Beyond T2 with three-electron density matrices: the borylmethyl anion (H₂BCH₂⁻) with B–C at 2.1 Å, (8e, 8o)

The model geometry is planar C2v, with these bond lengths in Å: B–C 1.46; C–H1, C–H2 1.10; B–H3, B–H4 1.24. Angles: H1–C–B 124°, H3–B–C 122°. From there B–C is set to 2.1 Å, the pieces moving rigidly. H is the Coulomb Hamiltonian of 8 electrons in the 8 natural orbitals of a ¹A₁ CASSCF/def2-SVP solution, with 4 inner orbitals (3 a₁, 1 b₂) kept full. This finite model is defined by its integrals in double precision, and its lower bounds say nothing about the continuum.

Orbitals (C2v labels; main atomic weights):
1 (a₁): σ(B–H); H3/H4 1s 53%, B 2s 37%
2 (b₂): σ(B–H); H3/H4 1s 55%, B 2p 45%
3 (a₁): σ(B–C); C 2p 42%, B 2p 29%
4 (b₁): π(B–C); C 2p 61%, B 2p 36%
5 (b₁): π*(B–C); B 2p 59%, C 2p 39%
6 (a₁): σ*(B–C); B 2p 31%, B 2s 27%, C 2p 22%
7 (a₁): σ*(B–H); H3/H4 1s 43%, B 2p 27%
8 (b₂): σ*(B–H); B 2p 48%, H3/H4 1s 43%

The determinant Φ with occupations |22220000⟩ lies at −64.6339 hartree. E is H's lowest singlet eigenvalue, in millihartree (mEh) from there, and −E will be called the correlation energy. How much of the gap that the two-electron conditions leave do the four three-electron conditions close, and which of them matter?

Energy bounds are rounded outwards (lower ones down, upper ones up). The gaps and percentages that follow come from the printed numbers, except the last sentence's shares, which are rounded to add up to 100%.

⟨H⟩ is linear in the one- and two-electron density matrices (the moments), so its minimum under conditions that every state obeys is a lower bound, here certified in interval arithmetic. The minimizing moments are called the optimum. With annihilators a, occupations n = a†a and their total N, ⟨B†B⟩ ≥ 0 for any linear combination B of monomials aa (D), a†a† (Q) or a†a (G). For aaa (T1) or a†aa (T2), the three-electron terms cancel in ⟨B†B + BB†⟩ ≥ 0. The moments are spin-invariant, and obey the sum rules ⟨X(N − 8)⟩ = ⟨XS_z⟩ = 0 for X = 1 or a†a.

Full CI (492 ¹A₁ functions) gives a state Ψ with the leading weights |22220000⟩ 0.846, |22202000⟩ 0.083, |22111100⟩ 0.027, |22020200⟩ 0.014, |11220011⟩ 0.0056, |22002200⟩ 0.0036. Ψ proves E ≤ −120.3972 and is numerically exact, so a lower bound's gap to that is its own slack. With two-electron moments alone:
conditions | E ≥ | gap | gap over −E | seconds
DQG | −135.84 | 15.4428 | 13% | 0.3
DQG+T1 | −125.30 | 4.9028 | 4.1% | 0.7
DQG+T1+T2 | −121.261 | 0.8638 | 0.72% | 3.6

T1 and T2 each ask only that a sum of two squares be positive. With three-electron moments as further unknowns, each square can be held positive alone: ⟨B†B⟩ ≥ 0 for B of type aaa (D3) and a†a†a† (Q3), which add up to T1, and a†aa (E3) and a†a†a (F3), which add up to T2. The sum rules, now also with X = a†a†aa, tie the 56 electron triples to the 28 pairs. The unknowns grow from 352 to 4,488, and the new conditions are matrices of these sizes, by spatial symmetry.
operators | a₁ | a₂ | b₁ | b₂
D3, Q3, spin 1/2 | 52 | 32 | 42 | 42
D3, Q3, spin 3/2 | 12 | 16 | 14 | 14
E3, F3, spin 1/2 | 160 | 96 | 128 | 128
E3, F3, spin 3/2 | 64 | 48 | 56 | 56

Each line below adds some of them to DQG+T1+T2. An eigenvalue is the least value of a condition's mean square over B with coefficients of norm 1, and the last column has those below −10⁻⁵ of the conditions left out, at the optimum found. That optimum is uncertified. Its three-electron moments do not enter ⟨H⟩ and need not be unique, so one violated inequality can sometimes be mended at no cost, even where the whole condition cannot.
added | E ≥ | gap over −E | share of the DQG+T1+T2 gap closed | seconds | eigenvalues
D3 and Q3 | −121.260 | 0.72% | 0.1% | 73 | E3 −0.0059, F3 −0.0060
E3 | −120.615 | 0.18% | 75% | 81 | D3 −0.00002, Q3 −0.0012, F3 −0.0017
F3 | −120.5867 | 0.16% | 78% | 68 | D3 −0.00099, Q3 −0.00005, E3 −0.0015
E3 and F3 | −120.4502 | 0.044% | 94% | 75 | D3 −0.00001, Q3 −0.00004
all four | −120.4448 | 0.040% | 94% | 77 | –

With D3 and Q3, the optimum violates F3, for example on orbitals 1 [σ(B–H)], 3 [σ(B–C)] and 4 [π(B–C)]. Take B₁ = a†₃↑a†₄↑a₄↓ and B₂ = a†₁↑a†₄↑a₄↓.
rounded mean of | Ψ | optimum
B₁†B₁ = (1−n₃↑)(1−n₄↑)n₄↓ = n₄↓ − n₃↑n₄↓ − n₄↑n₄↓ + n₃↑n₄↑n₄↓ | 0.00108 | 0.00201
B₂†B₂ = (1−n₁↑)(1−n₄↑)n₄↓ | 0.00032 | 0.00013
B₁†B₂ = −(1−n₄↑)n₄↓a†₁↑a₃↑ | −0.00045 | −0.00103
In the last column the cross term's size exceeds the Cauchy–Schwarz limit √(0.00201×0.00013) = 0.00051. For B = B₁ + 2B₂, ⟨B†B⟩ = 0.00201 + 4×0.00013 − 4×0.00103 = −0.00159, against 0.00056 in Ψ. T2 lets this pass, because the optimum's ⟨BB†⟩ is about 0.060, which makes up for it. Imposing this 2×2 block alone gains next to nothing.

With E3, the optimum violates F3, for example on orbitals 1, 2 [σ(B–H)] and 8 [σ*(B–H)]. Take B₁ = a†₁↑a†₈↑a₈↓ and B₂ = a†₁↑a†₂↑a₂↓.
rounded mean of | Ψ | optimum
B₁†B₁ = (1−n₁↑)(1−n₈↑)n₈↓ = n₈↓ − n₁↑n₈↓ − n₈↑n₈↓ + n₁↑n₈↑n₈↓ | 0.00244 | 0.00246
B₂†B₂ = (1−n₁↑)(1−n₂↑)n₂↓ | 0.00012 | −0.00002
B₁†B₂ = (1−n₁↑)a†₂↑a†₈↓a₈↑a₂↓ | −0.00050 | −0.00051
The last column's −0.00002 for B₂ is already impossible, and the cross term makes it worse. For B = B₁ + 3B₂, ⟨B†B⟩ = 0.00246 − 9×0.00002 − 6×0.00051 = −0.00078, against 0.00052 in Ψ. T2 lets this pass, because the optimum's ⟨BB†⟩ is about 0.0094, which makes up for it. Imposing this 2×2 block alone gives E ≥ −120.613, closing 0.9% of the gap of that rung.

With F3, the optimum violates E3, for example on orbitals 1, 2 [σ(B–H)] and 7, 8 [σ*(B–H)]. Take B₁ = a†₈↓a₂↑a₁↑ and B₂ = a†₈↓a₈↑a₇↑.
rounded mean of | Ψ | optimum
B₁†B₁ = n₁↑n₂↑(1−n₈↓) = n₁↑n₂↑ − n₁↑n₂↑n₈↓ | 0.97847 | 0.97821
B₂†B₂ = n₇↑n₈↑(1−n₈↓) | 0.00008 | 0.00001
B₁†B₂ = (1−n₈↓)a†₁↑a†₂↑a₈↑a₇↑ | 0.00808 | 0.00812
In the last column the cross term's size exceeds the Cauchy–Schwarz limit √(0.97821×0.00001) = 0.00313. For B = B₁ − 76B₂, ⟨B†B⟩ = 0.97821 + 5776×0.00001 − 152×0.00812 = −0.19827, against 0.21239 in Ψ. T2 lets this pass, because the optimum's ⟨BB†⟩ is about 9.1, which makes up for it. Imposing this 2×2 block alone gives E ≥ −120.5864, closing 0.2% of the gap of that rung.

The optima can be compared with Ψ. In this selection, n with no arrow counts both spins, and S is an orbital's spin.
rounded mean of | Ψ | all four | DQG+T1+T2 | DQG
n₁ | 1.981 | 1.980 | 1.980 | 1.972
n₂ | 1.977 | 1.977 | 1.977 | 1.973
n₃ | 1.932 | 1.932 | 1.928 | 1.923
n₄ | 1.789 | 1.789 | 1.790 | 1.775
n₅ | 0.211 | 0.211 | 0.210 | 0.222
n₆ | 0.072 | 0.072 | 0.075 | 0.085
n₇ | 0.021 | 0.021 | 0.021 | 0.027
n₈ | 0.018 | 0.019 | 0.019 | 0.024
a†₅↑a†₅↓a₄↓a₄↑ | −0.278 | −0.278 | −0.276 | −0.284
a†₆↑a†₆↓a₃↓a₃↑ | −0.129 | −0.129 | −0.133 | −0.144
a†₈↑a†₈↓a₂↓a₂↑ | −0.059 | −0.059 | −0.059 | −0.068
S₃·S₄ | −0.018 | −0.018 | −0.018 | −0.022
S₅·S₆ | −0.018 | −0.018 | −0.018 | −0.019

So −120.4448 ≤ E ≤ −120.3972. The three-electron conditions divide the gap by about 0.8638/0.0476 = 18, for 21 times the run time. What is left is the sum of the certificate's squares in Ψ. In the one found, before rounding, E3 holds 46%, F3 holds 47%, Q3 holds 5% and the others 2%.